Bounds on the lowest ²Eu and ⁴A₂g levels of three electrons on charges 3/2, 1, 1, 1 and 1 (centred square, R = 2 bohr)

Three electrons move in the continuum around fixed point charges: X(2), X(3), X(4) and X(5) go round a square, at a distance R from X(1) at its centre, where R = 2. In atomic units Ĥ = h₁ + h₂ + h₃ + 1/r₁₂ + 1/r₁₃ + 1/r₂₃, with h = −∇²/2 − (3/2)/r_X(1) − 1/r_X(2) − 1/r_X(3) − 1/r_X(4) − 1/r_X(5). Energies omit the Coulomb energy among the centres, 4·(3/2)/2 + 4·1/2.828 + 2·1/4 ≈ 4.914. The point group is D4h, with X(1) at (0, 0, 0) and X(2) at (2.00, 0, 0) and the others placed by symmetry. In each of the sectors ²Eu (transforming like x) and ⁴A₂g (transforming like xy(x² − y²)), the levels are E₀ ≤ E₁ ≤ …, with each multiplet counted once. Enclose E₀.

Bounds are rounded outwards (lower ones and ρ down, upper ones up). Percentage gaps come from the printed numbers.

The simplest bound unites the centres. With the hydrogen-like g_A = −∇²/2 − 5.5/r_A, h = (3/11)g_X(1) + (2/11)g_X(2) + (2/11)g_X(3) + (2/11)g_X(4) + (2/11)g_X(5), so dropping the repulsion and filling each g's shells gives at least −34.03125 for doublets (1s² 2s) and −22.6875 for quartets (1s 2s 2p). The states of h below −0.7 are counted by the eigenvalues above 1 of its Birman–Schwinger kernel. Expanding that in 1425 Sturmians, with a bound on the rest, shows that eigenvalue number 29 is at most 0.981, so there are only 28: 5×a₁g + 5×eu + 2×b₁g + 3×a₂u + 2×b₂g + 2×eg + b₂u + b₁u. Gaussian orbitals |i⟩ approximate those, and eu + a₁g + b₂g + eg more allow for correlation. Bounds on their residuals prove h ≥ Σ eᵢ|i⟩⟨i| − 0.7(1 − P), where P projects on all 34. These are the main ones used below, with their radius about the centre of charge, their mean inverse distance from each kind of centre (which shows where they sit) and their e:

orbital | √⟨r²⟩ | ⟨1/r_X(1)⟩ | ⟨1/r_X(2)⟩ | e
1a₁g | 1.13 | 1.50 | 0.51 | −3.1331
1eu | 2.03 | 0.59 | 0.56 | −2.2014
2a₁g | 2.29 | 0.80 | 0.52 | −1.9196
1b₁g | 2.36 | 0.48 | 0.59 | −1.8278
1a₂u | 2.1 | 0.62 | 0.41 | −1.7732
1b₂g | 2.7 | 0.43 | 0.40 | −1.3971
2eu | 3.4 | 0.44 | 0.36 | −1.1670
3eu | 3.3 | 0.36 | 0.40 | −1.0778

Without repulsion a configuration has its bare energy, the sum of its e. Bazley's projection restores part of the repulsion: by Cauchy–Schwarz, 1/r₁₂ is at least the operator that is (Q r₁₂ Q)⁻¹ on a set Q of orbital pairs and 0 elsewhere. One use of it is to split Ĥ into pairs, as half the sum of hᵢ + hⱼ + 2/rᵢⱼ. Each term is then above −4.458 (³Eu) as a triplet and −4.858 (¹A₁g) as a singlet. That gives (3/4)(−4.458 − 4.858) ≥ −6.987 for doublets, which have on average 3/2 pairs of each kind, and (3/2)(−4.458) ≥ −6.687 for quartets, whose three pairs are all triplets. With the three projected repulsions kept together, a state with an electron outside P is only known to lie above the other two electrons' bound plus that electron's −0.7. That is a ceiling on the bounds, at −5.494 − 0.7 = −6.194 for doublets and −4.880 − 0.7 = −5.580 for quartets. With all pairs in Q, the sectors with the lowest bounds are:

sector | lowest configuration | bare | configurations | E₀ ≥
²Eu | (1a₁g)² 1eu | −3.1331 − 3.1331 − 2.2014 = −8.4676 | 1708 | −6.787
²A₁g | (1a₁g)² 2a₁g | −3.1331 − 3.1331 − 1.9196 = −8.1858 | 919 | −6.527
²B₁g | (1a₁g)² 1b₁g | −3.1331 − 3.1331 − 1.8278 = −8.0940 | 831 | −6.510
²A₂u | (1a₁g)² 1a₂u | −3.1331 − 3.1331 − 1.7732 = −8.0394 | 842 | −6.380
²B₂g | (1a₁g)² 1b₂g | −3.1331 − 3.1331 − 1.3971 = −7.6633 | 876 | −6.225
⁴A₂g | 1a₁g (1eu)² | −3.1331 − 2.2014 − 2.2014 = −7.5359 | 399 | −6.263
⁴Eu | 1a₁g 1eu 2a₁g | −3.1331 − 2.2014 − 1.9196 = −7.2541 | 755 | −6.044
⁴Eg | 1a₁g 1eu 1a₂u | −3.1331 − 2.2014 − 1.7732 = −7.1077 | 733 | −5.837
⁴B₁g | 1a₁g 2a₁g 1b₁g | −3.1331 − 1.9196 − 1.8278 = −6.8805 | 378 | −5.707
⁴A₂u | 1a₁g 2a₁g 1a₂u | −3.1331 − 1.9196 − 1.7732 = −6.8259 | 376 | −5.604

The next bare energies in ²Eu are (1a₁g)² 2eu at −7.4332, (1a₁g)² 3eu at −7.3440 and 1a₁g 1eu 2a₁g at −7.2541. The next bare energies in ⁴A₂g are 1a₁g 1eu 2eu at −6.5015, 1a₁g 1eu 3eu at −6.4123 and 1a₁g 1b₁g 1b₂g at −6.3580. With Q limited to pairs of the lowest orbitals (44 s in all), the ceiling and the first two levels' bounds are:

orbitals | ²Eu ceiling | E₀ ≥ | E₁ ≥ | ⁴A₂g ceiling | E₀ ≥ | E₁ ≥
3 | −6.257 | −6.868 | −6.831 | −5.753 | −6.359 | −6.324
4 | −6.227 | −6.852 | −6.729 | −5.661 | −6.359 | −6.313
5 | −6.227 | −6.843 | −6.694 | −5.607 | −6.307 | −6.066
7 | −6.224 | −6.836 | −6.691 | −5.598 | −6.296 | −6.065
12 | −6.217 | −6.818 | −6.595 | −5.587 | −6.279 | −5.965
17 | −6.212 | −6.812 | −6.378 | −5.586 | −6.277 | −5.752
28 | −6.209 | −6.805 | ceiling | −5.583 | −6.270 | ceiling
31 | −6.196 | −6.791 | ceiling | −5.581 | −6.266 | ceiling
34 | −6.194 | −6.787 | ceiling | −5.580 | −6.263 | ceiling

For a normalized ψ of K symmetrized correlated Gaussians, λ = ⟨Ĥ⟩ is an upper bound and r = (Ĥ − λ)ψ is the residual. If λ < ρ ≤ E₁, then (Ĥ − E₀)(Ĥ − ρ) ≥ 0, which gives Temple's E₀ ≥ λ − ‖r‖²/(ρ − λ). Even with half its kinetic energy, h is certified to stay above −4.7. So with T the electrons' kinetic energy and any s > 0, Ĥ + c ≥ (T + s)/2 for c = 14.1 + s/2. Dividing the product by Ĥ + c discounts the residual's short wavelengths, and gives the weighted bound E₀ ≥ λ − μ(ρ + c)/(ρ − λ) for a certified μ ≥ 2⟨r|(T + s)⁻¹|r⟩. Both norms are rounded up far enough to cover the rounding of λ.

²Eu has ρ = −6.194, s = 5 and c = 16.6:

K | λ | ‖r‖² | μ | Temple's bound | weighted bound | seconds
2 | −6.557 | 2.62 | 0.166 | −13.78 | −11.316 | 0.4
4 | −6.637 | 2.44 | 0.114 | −12.15 | −9.315 | 0.8
8 | −6.692 | 1.68 | 0.0471 | −10.07 | −7.677 | 2.0
16 | −6.712 | 1.02 | 0.0217 | −8.69 | −7.148 | 5.6
32 | −6.724 | 0.724 | 0.00872 | −8.10 | −6.896 | 20
64 | −6.7280 | 0.419 | 0.00291 | −7.513 | −6.7848 | 70
128 | −6.7292 | 0.242 | 0.000916 | −7.182 | −6.7471 | 260

In the last row ρ − λ = 0.5352, so the weighted bound subtracts 0.000916·10.406/0.5352 ≤ 0.0179.

⁴A₂g has ρ = −5.58, s = 5 and c = 16.6:

K | λ | ‖r‖² | μ | Temple's bound | weighted bound | seconds
1 | −6.014 | 1.94 | 0.212 | −10.49 | −11.398 | 0.3
2 | −6.121 | 2.05 | 0.147 | −9.92 | −9.116 | 0.5
4 | −6.201 | 1.53 | 0.0544 | −8.67 | −7.167 | 1.4
8 | −6.229 | 1.04 | 0.0198 | −7.84 | −6.566 | 3.6
16 | −6.238 | 0.669 | 0.00701 | −7.26 | −6.356 | 11
32 | −6.2416 | 0.351 | 0.00206 | −6.773 | −6.2760 | 39
64 | −6.24258 | 0.181 | 0.000495 | −6.516 | −6.25082 | 150

In the last row ρ − λ = 0.66258, so the weighted bound subtracts 0.000495·11.02/0.66258 ≤ 0.00824.

Here are the lower bounds together. In brackets is each one's gap to the best upper bound, relative to the ionization energy (the ion's ground energy, from a separate trial function, less this level's upper bound: −5.449 + 6.729 = 1.280 for ²Eu) and the mean electron repulsion (1.203 for ⁴A₂g).

method | ²Eu | ⁴A₂g
united centres | −34.032 (2133%) | −22.688 (1367%)
bare | −8.4676 (136%) | −7.5359 (108%)
pairs | −6.987 (20%) | −6.687 (37%)
Bazley, 34 orbitals | −6.787 (4.5%) | −6.263 (1.7%)
Temple | −7.182 (35%) | −6.516 (23%)
weighted | −6.7471 (1.4%) | −6.25082 (0.68%)
E₀ ∈ | [−6.7471, −6.7292] | [−6.25082, −6.24258]

⁴A₂g − ²Eu is in [0.47838, 0.50452], and the first row whose bound on ⁴A₂g proves that order is "pairs". Adding at least 4.914 for the centres puts ²Eu above −1.834, at least 0.291 above separated centres with one 1s electron on a charge 3/2, one 1s electron on a charge 1 and one 1s electron on another charge 1 (−9/8 − 1/2 − 1/2 = −2.125). Adding at least 4.914 for the centres puts ⁴A₂g above −1.337, at least 0.788 above separated centres with one 1s electron on a charge 3/2, one 1s electron on a charge 1 and one 1s electron on another charge 1. The lowest doublet is ²Eu, as the same methods give ²A₁g ≥ −6.527, ²B₁g ≥ −6.510, ²A₂u ≥ −6.380 and at least −6.225 in every other sector. The lowest quartet is ⁴A₂g, as the same methods give ⁴Eu ≥ −6.044, ⁴Eg ≥ −5.837, ⁴B₁g ≥ −5.707 and at least −5.604 in every other sector. The last trial functions have these means, which are not bounds (Σ runs over the electrons or their pairs, and equivalent centres are averaged):

state | kinetic energy | r₁₂ | Σ1/rᵢⱼ | Σ1/r_X(1) | Σ1/r_X(2)
²Eu | 2.363 | 2.49 | 1.511 | 2.898 | 1.564
⁴A₂g | 2.508 | 2.83 | 1.203 | 2.378 | 1.597